Carrying a lower bound's operators from one molecule to another: 6 electrons in 5 orbitals of diazirine with its C–H4 and C–H5 bonds stretched to 2.80 Å

Diazirine (CH₂N₂, SMILES C1N=N1, with its heavy atoms numbered from the left), with its C–H4 and C–H5 bonds stretched from 1.08 to 2.80 Å. We keep 6 electrons in 5 localized RHF/def2-SVP orbitals, and freeze the other 16. Filled in the mean field: 1 = sp(N2), 2 = sp(C), 3 = s(H4) − s(H5). Empty: 4 = s(H4) + s(H5), 5 = p(C).

Let a_p and b_p remove an up and a down electron from orbital p, and E_pq = a_p†a_q + b_p†b_q. Then H = Σ h_pq E_pq + ½ Σ (pq|rs) (E_pq E_rs − δ_qr E_ps) is defined by these rounded integrals, with h_pq = h_qp and (pq|rs) = (qp|rs) = (rs|pq). Any others are set to zero. That can drop small repulsion integrals. With that and the rounding, this H is only a model of the active space. Energies are in millihartree.
h11 = −2271, h22 = −2073, h33 = −1321, h44 = −1317, h55 = −1797, h12 = 4, h14 = −7, h24 = 148, h35 = −147
(11|11) = 778, (11|22) = 240, (11|33) = 144, (11|44) = 144, (11|55) = 302, (22|22) = 583, (22|33) = 225, (22|44) = 236, (22|55) = 498, (33|33) = 314, (33|44) = 340, (33|55) = 217, (44|44) = 377, (44|55) = 223, (55|55) = 529
(15|15) = 9, (23|23) = 20, (24|24) = 32, (25|25) = 79, (34|34) = 211, (35|35) = 27, (45|45) = 25
(11|12) = −2, (11|14) = 4, (11|24) = −25, (11|35) = 35, (22|12) = −5, (22|14) = 2, (22|24) = −94, (22|35) = 66, (33|24) = 24, (33|35) = −31, (44|24) = 27, (44|35) = −40, (55|12) = −4, (55|14) = 2, (55|24) = −73, (55|35) = 70
(13|34) = −2, (15|23) = −2, (15|25) = −5, (23|25) = 23, (23|34) = 52, (23|45) = −20, (24|35) = −25, (25|34) = 6, (25|45) = −19, (34|45) = −66

E₀ is the lowest energy of this finite-basis H for 6 electrons with total spin 0. ⟨H⟩ is linear in the moments γ_pq = ⟨E_pq⟩ and Γ(pq|rs) = ⟨E_pq E_rs⟩ − δ_qr γ_ps, the spin-free one- and two-electron reduced density matrices (RDMs). As H is real, we can take the state to be real, with γ_pq = γ_qp and Γ(pq|rs) = Γ(rs|pq) = Γ(qp|sr). Minimizing ⟨H⟩ over all values of the moments that meet a chosen set of necessary conditions is a semidefinite program, and gives a lower bound (the variational 2-RDM method, or bootstrap).

Our operators are the excitations E_pq, the triplet excitations M_pq = √6 b_p†a_q, the singlet pairs S_pq = b_q a_p + b_p a_q, the triplet pairs T_pq = √6 a_q a_p, the hole pairs S† and T†, and c_p = √2 a_p and c†. The square roots only clear fractions. Averaging a state over all directions of its spin leaves γ and Γ unchanged, so we always do so, for trial states too. Then γ and Γ determine the averages of our operators' products. Normal ordering gives
⟨E_pq†E_rs⟩ = δ_pr γ_qs + Γ(qp|rs)
⟨M_pq†M_rs⟩ = 3δ_pr γ_qs − Γ(qp|rs) − 2Γ(qs|rp)

The N-representability conditions that we impose are:
- Sum rules, two for the number of electrons and one for the total spin: Σ γ_pp = 6, Σ_r Γ(pq|rr) = 5γ_pq and Σ_r Γ(pr|rq) = −γ_pq.
- Box bounds: 0 ≤ γ_pp ≤ 2, 0 ≤ Γ(pp|qq) ≤ 4, and any other γ is within ±1 and Γ within ±2.
- ⟨A†A⟩ ≥ 0 for each single operator A above.
- The square O†O has ⟨O†O⟩ ≥ 0 for every real combination O of the operators in a chosen basis, so that their moment matrix ⟨A†B⟩ is positive semidefinite. It has a block for each type of operator, and the constant 1 counts as type E. Complete blocks give the P (S, T), Q (S†, T†) and G (E, M) conditions.

This H is small enough to diagonalize, so we do that first. To make a trial state, we take the main kets of the exact lowest state, and optimize and round their amplitudes. This trial state, which we don't normalize, gives an upper bound. In its kets, pq creates the singlet pair a_p†b_q† + a_q†b_p†, and pp creates a_p†b_p†.
ψ = 50|11 22 33⟩ − 43|11 22 44⟩ − 7|11 33 55⟩ − 6|11 22 35⟩ + 5|11 44 55⟩ − 4|11 24 33⟩ + 4|11 24 35⟩ + |11 22 55⟩ + |11 25 34⟩ + |11 35 44⟩
Its energy is U ≈ −7457.250, and its correlation energy, counted from its first ket, is 198. The orbitals hold 2.00, 1.95, 1.15, 0.84 and 0.06 electrons. By the gap we mean U minus the lower bound, and by a gain or loss a rise or fall of the lower bound. We also solve with complete blocks beforehand, and use that bound and E₀ to judge our progress and decide when to stop.

We start from 47 operators, and add 8 by a quick search that, after each solve, takes the candidate with the highest estimated gain per operator. That gives this basis:
Complete blocks: c, c†
Block E: 1, E11, E12, E15, E22, E24, E25, E33, E34, E43, E44, E52, E55
Block M: M11, M22, M23, M24, M25, M33, M34, M35, M43, M44, M45, M52, M55
Block S: S11, S22, S25, S33, S34, S44, S45, S55
Block S†: S11†, S22†, S25†, S33†, S34†, S44†, S55†
Block T: T25, T34
Block T†: T25†, T34†
The bound is then −7639.8.

At each step we look for single operators or small groups that would rule out the current minimizer, and shortlist them, mainly by cheap estimates that use ψ. We try each candidate by solving again, and keep the one that raises the bound most per operator. Those that we show or work through are picked afterwards: the winner, and a sample that favours large gains and violations. Choices are made before rounding, and ties or very near ties are broken arbitrarily. Gains, losses and computed bounds follow from the rounded gaps, so a very small gain or loss shows as zero. Moments, matrix entries, weights and other diagnostics are each rounded from unrounded values, so they can disagree in the last digits, or show as zero when small. Numbers are computed in floating point unless they are called proved. Proved bounds are rounded outwards, and the windows between them come from the printed numbers, as do percentages. By the minimizer we mean the optimal moments, taken near their analytic centre if they aren't unique.

The dual solution is a certificate: it writes ⟨H⟩ as the bound plus nonnegative terms, such as weighted squares. A term's slack is its value in ψ, so the slacks add up to the gap and show where the bound, or ψ, falls short. In a tight certificate, an operator's square can therefore have a large weight only if the operator nearly annihilates ψ. A certificate's split into squares isn't unique, so squares that we quote in different places can come from different splits.

Step 1. The gap is 182.5. We try 47 candidates, and show 9.
Terms with most slack, taking at most one from each block: the square of M23 − 0.9 M45 − 0.82 M34 − 0.65 M25 + … with weight 24 has 44; the square of E22 − 0.67 E33 − 0.66 E24 − 0.47 E44 + … with weight 41 has 20.
(a) The minimizer has Γ(15|32) = 2 (0.00 in ψ; coefficient −4 in ⟨H⟩, counting every term with this moment), γ11 = 2.00, γ55 = 0.82, Γ(11|22) = 2.36, Γ(12|21) = −1.18, Γ(12|35) = 0, Γ(33|55) = 0.44 and Γ(35|53) = 0.31. For O = M35 + 0.9 M21,
⟨O†O⟩ = [3γ55 − 2Γ(33|55) − Γ(35|53)] + 0.81[3γ11 − 2Γ(11|22) − Γ(12|21)] − 1.8[Γ(12|35) + 2Γ(15|32)] = 1.27 + 1.99 − 7.20 = −3.94, against 0.16 in ψ.
Adding M21 gains 1.4. The new minimizer satisfies this square mainly by moving Γ(12|35) from 0 to −2.
(b) The minimizer has Γ(33|35) = 1.22 (−0.14 in ψ; coefficient −62 in ⟨H⟩), γ35 = 0.76 (−0.14 in ψ; coefficient −294 in ⟨H⟩), γ33 = 1.00 and Γ(33|33) = 0.39. For O = E35 − 0.9 E33,
⟨O†O⟩ = [γ55 + Γ(35|53)] + 0.81[γ33 + Γ(33|33)] − 1.8[γ35 + Γ(33|35)] = 1.13 + 1.13 − 3.56 = −1.30, against 2.4 in ψ.
Adding E35 gains 32.0.
(c) The minimizer has Γ(35|44) = 1.54 (−0.01 in ψ; coefficient −80 in ⟨H⟩) and Γ(22|35) = 1.40 (−0.28 in ψ; coefficient 132 in ⟨H⟩). For A = E53, B = E44, C = E22 and D = E11,
⟨A†A⟩ = γ33 + Γ(35|53) = 1.32
⟨A†B⟩ = Γ(35|44) = 1.54, ⟨B†B⟩ = γ44 + Γ(44|44) = 1.49
⟨A†C⟩ = Γ(22|35) = 1.40, ⟨B†C⟩ = Γ(22|44) = 0.66, ⟨C†C⟩ = γ22 + Γ(22|22) = 1.95
⟨A†D⟩ = Γ(11|35) = −0.09, ⟨B†D⟩ = Γ(11|44) = 1.98, ⟨C†D⟩ = Γ(11|22) = 2.36, ⟨D†D⟩ = γ11 + Γ(11|11) = 3.99
So O = A − 0.9B − 0.8C + 0.7D has ⟨O†O⟩ = −3.6, against 2.9 in ψ.
Adding E53 gains 39.9.
Gains from other candidates: E13 → 33.5; E41 → 22.1; M14 → 27.6; S14 → 20.0; S23 → 23.5; S14† → 24.0.
We keep E53, which moves an electron from s(H4) − s(H5) to p(C).

Step 2. The gap is 142.6. We try 47 candidates, and show 13.
Slack in each block or other part of the certificate, leaving out any that rounds to zero: box bounds 56, single operators 1, E 19, M 39, S 18, S† 10.
(a) The minimizer has Γ(11|14) = −2 (0.00 in ψ; coefficient 8 in ⟨H⟩), γ11 = 1.99, γ14 = −0.05, γ44 = 1.01, Γ(11|11) = 1.99, Γ(11|44) = 2.00 and Γ(14|41) = −1.00. For O = M11 − M14,
⟨O†O⟩ = [3γ11 − 3Γ(11|11)] + [3γ44 − 2Γ(11|44) − Γ(14|41)] − 2[3γ14 − 3Γ(11|14)] = 0.00 + 0.03 − 11.70 = −11.67, against 0 in ψ.
Adding M14 gains 27.3.
(b) The minimizer has Γ(14|33) = 2 (0.00 in ψ; coefficient 0 in ⟨H⟩) and Γ(11|14) = −2 (0.00 in ψ; coefficient 8 in ⟨H⟩). For A = E14, B = E33 and C = E11,
⟨A†A⟩ = γ44 + Γ(14|41) = 0.01
⟨A†B⟩ = Γ(14|33) = 2, ⟨B†B⟩ = γ33 + Γ(33|33) = 1.44
⟨A†C⟩ = γ14 + Γ(11|14) = −2.05, ⟨B†C⟩ = Γ(11|33) = 1.99, ⟨C†C⟩ = γ11 + Γ(11|11) = 3.98
So O = A − 0.8B + 0.5C has ⟨O†O⟩ = −4.9, against 0.61 in ψ.
Adding E14 gains 24.6.
Gains from other candidates: E23 → 26.9; E32 → 27.7; M15 → 7.6; M32 → 6.6; M41 → 22.6; M51 → 0.0; M53 → 6.0; S14 → 20.1; S14† → 24.2; S35† → 13.5; T12, T24 and T35 → 1.6.
We keep E32, which moves an electron from sp(C) to s(H4) − s(H5). The new certificate has E32 in the square of E34 + 0.8 E43 + 0.64 E32 + 0.55 E25 + …, with weight 50, and its cross terms with E32 supply 64 of the coefficient 104 of Γ(23|34) in ⟨H⟩.

In tables, O combines the new operators, and perhaps some already in the basis, so that its square has a negative average at the minimizer.

Steps 3 to 15, showing only what we keep:
step | gap | add | O | ⟨O†O⟩ | in ψ | gain
3 | 114.9 | M14 | M11 − M14 | −12 | 0 | 27.5
4 | 87.4 | S23 | S34 − S45 + 0.7 S23 | −0.93 | 0.30 | 17.0
5 | 70.4 | S24† | S24† + S33† + 0.9 S44† | −1.6 | 0.19 | 21.0
6 | 49.4 | S35† | S24† − 0.7 S22† − 0.7 S35† | −0.61 | 0.23 | 15.9
7 | 33.5 | T13† | T13† + T34† | −6.1 | 0.07 | 12.1
8 | 21.37 | E13 | E13 − 0.8 E34 | −2.7 | 0.52 | 8.19
9 | 13.18 | S35 | S35 − S44 − 0.7 S33 | −0.25 | 0.085 | 3.35
10 | 9.83 | S24 | S55 + 0.6 S35 − 0.4 S24 + 0.1 S22 | −0.10 | 0.081 | 3.40
11 | 6.43 | E42 | E22 − E33 − E44 + E55 + 0.3 E53 − 0.2 E42 | −0.047 | 0.013 | 1.05
12 | 5.38 | M53 | M33 − 0.5 M24 − 0.2 M53 | −0.061 | 0.047 | 1.00
13 | 4.38 | E54 | E25 + 0.8 E34 + 0.7 E43 − 0.2 E54 + 0.13 E52 + 0.1 E32 | −0.016 | 0.015 | 0.48
14 | 3.90 | E23 | E15 − 0.7 E23 − 0.1 E52 | −0.024 | 0.033 | 0.42
15 | 3.48 | E35 | E35 + 0.4 E22 − 0.4 E44 − 0.3 E33 − 0.2 E42 | −0.031 | 0.016 | 0.90

With 15 operators added, the gap is 2.581. We stop here, and accept this gap against the 1.330 that complete blocks would leave. We try removing each operator in turn, and drop 17 that add little. We keep these, with a gap of 2.688:
Block E: all but the constant, E11, E14, E21, E31, E41, E45 and E51
Block M: M14, M22, M24, M25, M33, M35, M43, M44, M52, M53, M55
Block S: all but S11, S12, S13, S14 and S15
Block S†: all but S12†, S13†, S14†, S15†, S23† and S45†
Block T†: T13†, T34†
Block c†: c1†, c2†, c4†

The sum-of-squares certificate for the conditions that we chose, rounded to rational numbers and verified in exact arithmetic, proves E₀ ≥ −7459.939. These are some of its main squares:
weight | operator | slack
31 | S33† + 0.82 S44† + 0.44 S24† − 0.3 S35† + … | 0.02
31 | E55 + 0.92 E22 − 0.91 E44 − 0.91 E33 + … | 0.10
28 | E25 + 0.74 E23 + 0.71 E34 + 0.61 E43 + … | 0.23
27 | S35 − 0.94 S44 − 0.68 S33 − 0.26 S24 + … | 0.21
To see why S33† and S44† go together, note that S33†|11 22 44⟩ = S44†|11 22 33⟩. These kets have amplitudes −43 and 50 in ψ, so they cancel in S33† + 0.86 S44†. Its square averages to 0.049 in ψ, against 1.6 for S33† alone.
The sum E22 + E55 counts the electrons in sp(C) and p(C) together, and that number fluctuates much less than its parts: its variance is 0.024 in ψ, against 0.089 for E55 alone.
Note that E34|11 22 44⟩ = E43|11 22 33⟩. These kets have amplitudes −43 and 50 in ψ, so they cancel in E34 + 0.86 E43. Its square averages to 0.021 in ψ, against 0.82 for E34 alone.

With the trial state, we have proved −7459.939 ≤ E₀ ≤ −7457.250, a window of 2.689, or 1.4% of ψ's correlation energy. Our earlier diagonalization gave E₀ ≈ −7457.946, so the lower bound is off by 1.993 and the upper by 0.696.

The next molecule: NiF₄²⁻, square planar at the metal. It lies in the xy plane. We keep 6 electrons in 5 localized RHF/def2-SVP orbitals, and freeze the other 60. Filled in the mean field: 1 = dyz(Ni), 2 = dxz(Ni), 3 = dz²(Ni). Empty: 4 = s(Ni), 5 = dx²−y²(Ni). We choose molecules whose active orbitals, when localized, have the same pattern of σ and π bonds, if any. We number each one's orbitals to match the last as well as we can, by their integrals and mean-field density, and carry each operator over by those numbers. H now has these integrals:
h11 = −4892, h22 = −4892, h33 = −4808, h44 = −1521, h55 = −4457, h34 = 521
(11|11) = 1022, (11|22) = 943, (11|33) = 942, (11|44) = 372, (11|55) = 894, (22|22) = 1022, (22|33) = 942, (22|44) = 372, (22|55) = 894, (33|33) = 971, (33|44) = 371, (33|55) = 861, (44|44) = 274, (44|55) = 362, (55|55) = 920
(12|12) = 39, (13|13) = 27, (14|14) = 6, (15|15) = 37, (23|23) = 27, (24|24) = 6, (25|25) = 37, (34|34) = 24, (35|35) = 40, (45|45) = 11
(11|34) = −105, (11|35) = 19, (11|45) = −4, (22|34) = −105, (22|35) = −19, (22|45) = 4, (33|34) = −108, (44|34) = −16, (55|34) = −93
(13|14) = −3, (13|15) = −10, (23|24) = −3, (23|25) = 10, (35|45) = −7

As before, we first diagonalize H, solve with complete blocks, and make a trial state:
ψ = 50|11 22 33⟩ − 7|11 22 55⟩ − 6|11 33 55⟩ − 6|22 33 55⟩ − |11 22 44⟩
Its energy is U ≈ −15061.686, and its correlation energy, counted from its first ket, is 14.7. The orbitals hold 1.97, 1.97, 1.96, 0.00 and 0.09 electrons, each rounded separately.

With the same 53 operators, the bound is −15068.68 and the gap is 6.99. This is what removing some of them would lose, for the last H and for this one:
operator | loss before | loss now
E13 | 8.30 | 16.85
E42 | 1.77 | 0.01
E43 | 19.22 | 0.17
E52 | 20.36 | 2.92
E53 | 4.78 | 4.85
M53 | 0.40 | 1.21
S11† | 17.90 | 268.0
S24† | 3.24 | 0.00
S34† | 0.175 | 12.07
S44† | 2.42 | 11.83

If a square averages to −v at the minimizer, forcing it up to zero should raise the bound by about kv²/2, where k is its stiffness. A new operator often gains more than that, since it allows other squares too. One extra solve gives the stiffness of every square: 1/k = gᵀ(∇²Φ)⁻¹g, where g is the gradient of that average with respect to the independent moments, and Φ = −μ Σ log det is the interior-point solver's barrier, summed over the blocks and scalar inequalities, at the central path's point with μ = gap/200. These estimates can be a poor guide, so we leave them out at steps where box bounds account for much of the gap.

Step 1. The gap is 6.99. We try 25 candidates, and show 10.
Slack by part: single operators 0.1, E 5.2, S 0.1, S† 1.6.
add | lowest eigenvector of the enlarged matrix | eigenvalue −v | eigenvector's square in ψ | k | kv²/2 | gain
1 | 0.5 E35 − 0.4 E22 − 0.2 E54 + 0.7 + … | −0.078 | 0.018 | 820 | 2.5 | 5.40
E11 | 0.6 E35 + 0.6 E11 − 0.4 E22 + 0.2 E53 + … | −0.43 | 0.079 | 18 | 1.7 | 5.40
E14 | 0.7 E14 + 0.6 E13 − 0.4 E15 | −0.039 | 0.013 | 63 | 0.05 | 0.14
M13, M15 | 0.7 M15 − 0.7 M13 + 0.08 M14 | −0.44 | 0.082 | 11 | 1.1 | 0.99
M23 | 0.8 M25 + 0.6 M23 − 0.2 M52 − 0.07 M24 | −0.34 | 0.060 | 33 | 1.9 | 2.70
M32 | 0.9 M25 − 0.3 M24 − 0.3 M32 − 0.2 M52 | −0.031 | 0.059 | 490 | 0.24 | 0.30
M54 | 0.8 M54 − 0.4 M33 − 0.3 M22 − 0.3 M55 + … | −0.024 | 0.0018 | 52 | 0.01 | 0.02
S23† | 0.8 S23† − 0.6 S25† + … | −0.13 | <0.001 | 150 | 1.3 | 2.16
T34, T35, T45 | 0.9 T45 + 0.3 T34 + 0.2 T35 | −0.013 | 0.0038 | 810 | 0.07 | 0.22
T15† | 0.7 T13† + 0.7 T15† | −0.48 | 0 | 23 | 2.6 | 6.51
We keep T15†, which puts a triplet pair into dyz(Ni) and dx²−y²(Ni). Since T15† puts an electron into the nearly full dyz(Ni), it nearly annihilates ψ, and its square averages to about 0 there. The new certificate has T15† in the square of T15† + 0.58 T13†, with weight 53.

With 1 operator added, the gap is 0.480. We stop here, and accept this gap against the 0.123 that complete blocks would leave. We try removing each operator in turn, and drop 19 that add little. We keep these, with a gap of 0.491:
Block E: E24, E25, E33, E34, E35, E43, E44, E53, E54, E55
Block M: M22, M24, M25, M33, M35, M44, M52, M53, M55
Block S: S22, S33, S34, S35, S44, S45, S55
Block S†: S11†, S22†, S33†, S34†, S35†, S44†, S55†
Block T†: T13†, T15†

The sum-of-squares certificate for the conditions that we chose, rounded to rational numbers and verified in exact arithmetic, proves E₀ ≥ −15062.177. These are some of its main squares:
weight | operator | slack
59 | S11† + 0.17 S22† + 0.16 S55† + 0.12 S33† + … | 0.138
41 | S33† + 0.16 S55† + 0.14 S22† + 0.13 S35† + … | 0.009
39 | S22† + 0.13 S35† + 0.12 S55† − 0.04 S34† + … | 0.007
26 | E35 + 0.66 E44 − 0.44 E54 + 0.14 E53 + … | 0.026
Note that S11†|22 33 55⟩ = S55†|11 22 33⟩. These kets have amplitudes −6 and 50 in ψ, so they cancel in S11† + 0.12 S55†. Its square averages to 0.00002 in ψ, against 0.055 for S11† alone.

With the trial state, we have proved −15062.177 ≤ E₀ ≤ −15061.685, a window of 0.492, or 3.3% of ψ's correlation energy. Our earlier diagonalization gave E₀ ≈ −15061.791, so the lower bound is off by 0.386 and the upper by 0.106.

The next molecule: Alanine (C₃H₇NO₂, SMILES CC(N)C(=O)O, with its heavy atoms numbered from the left), with its C4–O5 bond stretched from 1.20 to 2.50 Å. We keep 6 electrons in 5 localized RHF/6-31G orbitals, and freeze the other 42. Filled in the mean field: 1 = p′(O5), 2 = p(O5), 3 = sp(C4). Empty: 4 = p(C4), 5 = p′′(O5). H now has these integrals:
h11 = −3235, h22 = −3233, h33 = −2229, h44 = −1587, h55 = −3167, h14 = 52, h24 = −1, h34 = −1, h35 = 316
(11|11) = 791, (11|22) = 712, (11|33) = 279, (11|44) = 199, (11|55) = 686, (22|22) = 790, (22|33) = 279, (22|44) = 199, (22|55) = 686, (33|33) = 622, (33|44) = 510, (33|55) = 330, (44|44) = 581, (44|55) = 239, (55|55) = 737
(12|12) = 39, (13|13) = 3, (15|15) = 37, (23|23) = 3, (25|25) = 37, (34|34) = 67, (35|35) = 60, (45|45) = 6
(11|14) = −23, (11|35) = −107, (22|14) = −20, (22|35) = −107, (33|14) = 7, (33|35) = 93, (44|14) = 9, (44|35) = 90, (55|14) = −18, (55|35) = −104
(12|24) = −2, (13|15) = −9, (13|34) = 4, (14|35) = 6, (15|45) = −2, (23|25) = −9, (34|45) = 18

As before, we first diagonalize H, solve with complete blocks, and make a trial state:
ψ = 50|11 22 33⟩ − 15|11 33 55⟩ − 12|22 33 55⟩ − 5|11 22 44⟩ − 4|14 22 35⟩ − 2|11 22 55⟩ + 2|11 44 55⟩ + 2|14 22 33⟩ − |15 22 34⟩
Its energy is U ≈ −10231.507, and its correlation energy, counted from its first ket, is 31. The orbitals hold 1.88, 1.85, 1.96, 0.04 and 0.27 electrons.

With the same 35 operators, the bound is −11009 and the gap is 777. This is what removing some of them would lose, for the last H and for this one:
operator | loss before | loss now
E33 | 0.050 | 169
E35 | 0.891 | 126
M25 | 31.9 | 0
M55 | 0.178 | 154
S35 | 0.198 | 0
S33† | 100.8 | 68
T13† | 192.0 | 0

Step 1. The gap is 777. We try 51 candidates, and show 6.
Terms with most slack: the square of E44 − 0.84 E55 + 0.61 E53 + 0.56 E35 + … with weight 156 has 260; 44(2 + Γ(14|44)) has 87; 36(2 + Γ(14|33)) has 76.
The off-diagonal moments that lower the minimizer's energy most, relative to ψ, are Γ(22|35) = 0.51 (−0.02 in ψ; coefficient −214 in ⟨H⟩), Γ(11|14) = 2 (0.07 in ψ; coefficient −46 in ⟨H⟩), Γ(35|44) = −0.44 (−0.01 in ψ; coefficient 180 in ⟨H⟩) and Γ(14|22) = 2 (0.14 in ψ; coefficient −40 in ⟨H⟩).
add | O | ⟨O†O⟩ | in ψ | gain
1 | E24 + E44 − 1.5 | −1.6 | 2.2 | 399
E41 | E41 + 0.8 E33 − 0.7 E55 | −4.7 | 4.3 | 173
M41 | M41 − 0.9 M44 | −10 | 5.2 | 145
M43 | M24 − 0.1 M43 | −0.043 | 0.067 | 0
S14 | S14 − 0.8 S22 + 0.8 S44 | −11 | 2.5 | 98
T23, T34 | T34 + 0.7 T23 | −0.66 | 2.7 | 0
We keep the constant.

Step 2. The gap is 378. We try 50 candidates, and show 10.
Terms with most slack: 44(2 + Γ(14|44)) has 87; 36(2 + Γ(14|33)) has 76; 20(2 − Γ(11|14)) has 39.
Off the diagonal, the energy is lowered most by Γ(11|14) = 2 (0.07 in ψ; coefficient −46 in ⟨H⟩), γ35 = −0.14 (−0.01 in ψ; coefficient 632 in ⟨H⟩) and Γ(14|22) = 2 (0.14 in ψ; coefficient −40 in ⟨H⟩).
add | O | ⟨O†O⟩ | in ψ | gain
E11, E14, E41 | E14 − 0.9 E11 + 0.8 E33 + 0.6 E41 | −11 | 0.9 | 310
E14 | E14 + 0.7 E35 + 0.7 E44 | −5.5 | 0.09 | 298
E41 | E35 + E41 − 0.8 E55 | −4.9 | 1.8 | 242
M11, M14, M41 | M44 − 0.9 M14 − 0.8 M11 − 0.8 M41 | −33 | 3.1 | 153
M14 | M14 − M33 | −12 | 0.1 | 148
M21 | M24 + 0.9 M21 | −5.9 | 0.38 | 26
M31, M34 | M31 − M34 | −14 | 0.2 | 109
S14 | S14 + S44 | −7.8 | 0.10 | 117
S14† | S14† − 0.7 S22† + 0.7 S33† | −11 | 0.3 | 141
T45† | T13† + 0.4 T45† | −0.81 | 0.59 | 0
We keep E14, which moves an electron from p(C4) to p′(O5). Since E14 takes an electron from the nearly empty p(C4), it nearly annihilates ψ, and its square averages to only 0.038 there. The new certificate has E14 in the square of E44 + 0.88 E33 + 0.47 E14 + 0.19 E35 − 1.59 + …, with weight 68, and its cross terms with E14 supply all of the coefficient 12 of Γ(14|53) in ⟨H⟩.

Steps 3 to 5, showing only what we keep:
step | gap | add | O | ⟨O†O⟩ | in ψ | gain
3 | 79.9 | E31 | E31 + E34 | −4.5 | 0.06 | 38.4
4 | 41.5 | S14† | S11† − S14† | −7.5 | 0.33 | 19.9
5 | 21.64 | E41 | E35 − 0.5 E14 + 0.4 E41 | −0.23 | 0.15 | 4.87

With 5 operators added, the gap is 16.77. We stop here, and accept this gap against the 11.51 that complete blocks would leave. We try removing each operator in turn, and drop 12 that add little. We keep these, with a gap of 17.14:
Block E: 1, E14, E24, E31, E33, E34, E35, E41, E43, E44, E53, E55
Block M: M33, M35, M55
Block S: S33, S34, S35, S44, S45, S55
Block S†: S11†, S14†, S22†, S33†, S35†, S44†, S55†

The sum-of-squares certificate for the conditions that we chose, rounded to rational numbers and verified in exact arithmetic, proves E₀ ≥ −10248.65. These are some of its main squares:
weight | operator | slack
321 | E44 + 0.96 E33 + 0.46 E35 − 1.87 + … | 4.6
47 | S33† + 0.3 S35† + 0.19 S55† + 0.13 S44† + … | 3.8
23 | S22† + 0.42 S11† + 0.39 S55† − 0.2 S35† + … | 0.03
19 | S11† + 0.28 S55† − 0.15 S35† + … | 0.2
The sum E33 + E44 counts the electrons in sp(C4) and p(C4) together, and that number fluctuates much less than its parts: its variance is 0.0081 in ψ, against 0.058 for E44 alone.

With the trial state, we have proved −10248.65 ≤ E₀ ≤ −10231.50, a window of 17.15, or 55% of ψ's correlation energy. Our earlier diagonalization gave E₀ ≈ −10232.81, so the lower bound is off by 15.84 and the upper by 1.31.

Here is a summary, with the gap that each H has if we give it the final basis, or complete blocks:
molecule | gap at first | added | dropped | kept | gap then | with the final basis | with complete blocks
1 | 182.5 | 15 | 17 | 53 | 2.688 | 1385 | 1.330
2 | 6.99 | 1 | 19 | 35 | 0.491 | 276.6 | 0.123
3 | 777 | 5 | 12 | 28 | 17.14 | 17.14 | 11.51